Frustrating spins 1/2 on an 8-site fragment of the face-centred cubic lattice

All 8 sites have spin s = 1/2. H = Σ J Sᵢ·Sⱼ over 12 bonds:
J = 3 on 1–6, 2–6, 5–6
J = 1 on 2–4, 3–6, 5–8, 6–7
J = x on 1–2, 1–5, 2–3, 2–5, 5–7
As x rises from 0, bound the first point x* at which the ground state's total spin changes.

Bounds are rounded outwards (lower ones down, upper ones up), and the intercepts and slopes of the states' lines are rounded up. Percentages come from the printed bounds.

Write H = A + xB. For x ≤ 0, Lieb–Mattis applies to the sublattices {1,2,3,5,7} and {4,6,8}, of spins 5×1/2 = 5/2 and 3×1/2 = 3/2, so S = 1. Let E be the lowest energy with S = 1, and F that of the other 4 sectors. Certified diagonalization (<0.1 s) gives, at x = 0:
S | multiplets | energy ≥ | slope ⟨B⟩ ≤
0 | 14 | −4.808 | 0.625
1 | 28 | −5.030 | 0.963
2 | 20 | −4.490 | 1.052
3 | 7 | −3.667 | 1.209
4 | 1 | 3.249 | 1.251

Split B into solvable pieces, with S(…) summing spins:
  0.5 S₂·S(1,3,5) ≥ −0.5×(1/2)×(3/2 + 1) = −0.625; likewise S₅·S(1,2,7)
  0.5 S₂·S(1,3) ≥ −0.5×(1/2)×(1 + 1) = −0.5; likewise S₅·S(1,7)
Pairs in several pieces get their full J: 2×0.5 = 1 on 1–2, 2–3, 2–5 (and pairs equivalent by symmetry). So B ≥ −2×0.625 − 2×0.5 = −2.25. By Weyl, F ≥ −4.808 − 2.25x while E's state at x = 0 gives E ≤ −5.029 + 0.963x, so x* ≥ 0.221/3.213 ≥ 0.0687.

E and F are concave, so they lie above their chords and below their states' lines ⟨A⟩ + x⟨B⟩. The spin holds while one of E's lines is under F's chords, and has changed once one of F's lines is under E's chords. A coarse scan first finds the spin changed at x = 1, so start there.
x = 1: E ≥ −4.619 with line −4.171 − 0.446x, and F ≥ −4.681 (S = 0) with line −4.037 − 0.643x.
  −5.029 + 0.963x minus F's chord is −0.221 at 0 and 0.615 at 1, so x* ≥ 1×0.221/0.836 ≥ 0.26.
  −4.037 − 0.643x minus E's chord is 0.993 at 0 and −0.061 at 1, so x* ≤ 1×0.993/1.054 ≤ 0.95.
x = 0.5: E ≥ −4.642 with line −4.892 + 0.503x, and F ≥ −4.579 (S = 0) with line −4.685 + 0.215x.
  [0, 0.5] is safe: at worst, at 0.5, −4.640 < −4.579.
  −4.892 + 0.503x minus F's chord is −0.0615 at 0.5 and 0.292 at 1, so x* ≥ 0.5 + 0.5×0.0615/0.3535 ≥ 0.58.
  −4.037 − 0.643x minus E's chord is 0.2835 at 0.5 and −0.061 at 1, so x* ≤ 0.5 + 0.5×0.2835/0.3445 ≤ 0.92.
x = 0.7: E ≥ −4.575 with line −4.682 + 0.155x, and F ≥ −4.566 (S = 0) with line −4.489 − 0.108x.
  [0.5, 0.7] is safe: at worst, at 0.7, −4.573 < −4.566.
  −4.682 + 0.155x minus F's chord is −0.0075 at 0.7 and 0.154 at 1, so x* ≥ 0.7 + 0.3×0.0075/0.1615 ≥ 0.71.
  −4.037 − 0.643x minus E's chord is 0.0879 at 0.7 and −0.061 at 1, so x* ≤ 0.7 + 0.3×0.0879/0.1489 ≤ 0.88.
x = 0.8: E ≥ −4.569 with line −4.531 − 0.046x, and F ≥ −4.587 (S = 0) with line −4.351 − 0.293x.
  −4.682 + 0.155x minus F's chord is −0.0075 at 0.7 and 0.029 at 0.8, so x* ≥ 0.7 + 0.1×0.0075/0.0365 ≥ 0.720.
  −4.351 − 0.293x minus E's chord is 0.0189 at 0.7 and −0.0164 at 0.8, so x* ≤ 0.7 + 0.1×0.0189/0.0353 ≤ 0.754.
x = 0.74: E ≥ −4.5697 with line −4.6252 + 0.0752x, and F ≥ −4.5719 (S = 0) with line −4.4369 − 0.1821x.
  −4.6252 + 0.0752x minus F's chord is −0.00656 at 0.7 and 0.002348 at 0.74, so x* ≥ 0.7 + 0.04×0.00656/0.008908 ≥ 0.7294.
  −4.4369 − 0.1821x minus E's chord is 0.01063 at 0.7 and −0.001954 at 0.74, so x* ≤ 0.7 + 0.04×0.01063/0.012584 ≤ 0.7338.
x = 0.732: E ≥ −4.5704 with line −4.637 + 0.0911x, and F ≥ −4.5705 (S = 0) with line −4.4478 − 0.1674x.
  −4.637 + 0.0911x minus F's chord is −0.00723 at 0.7 and 0.0001852 at 0.732, so x* ≥ 0.7 + 0.032×0.00723/0.0074152 ≥ 0.7312.
  −4.4478 − 0.1674x minus E's chord is 0.0000632 at 0.732 and −0.001976 at 0.74, so x* ≤ 0.732 + 0.008×0.0000632/0.0020392 ≤ 0.7323.

So 0.7312 ≤ x* ≤ 0.7323. The width is 0.15% of the lower end, and Weyl's bound reached 9.4% of that end. To first order in x, S = 0 would cross at (−4.808 + 5.03)/(0.963 − 0.625) ≈ 0.657. Classical spins start to cant near 0.566. Further diagonalization finds a ground state with S = 0 at x = 0.734, 1, 1.5, 2, 3, 5 and 10.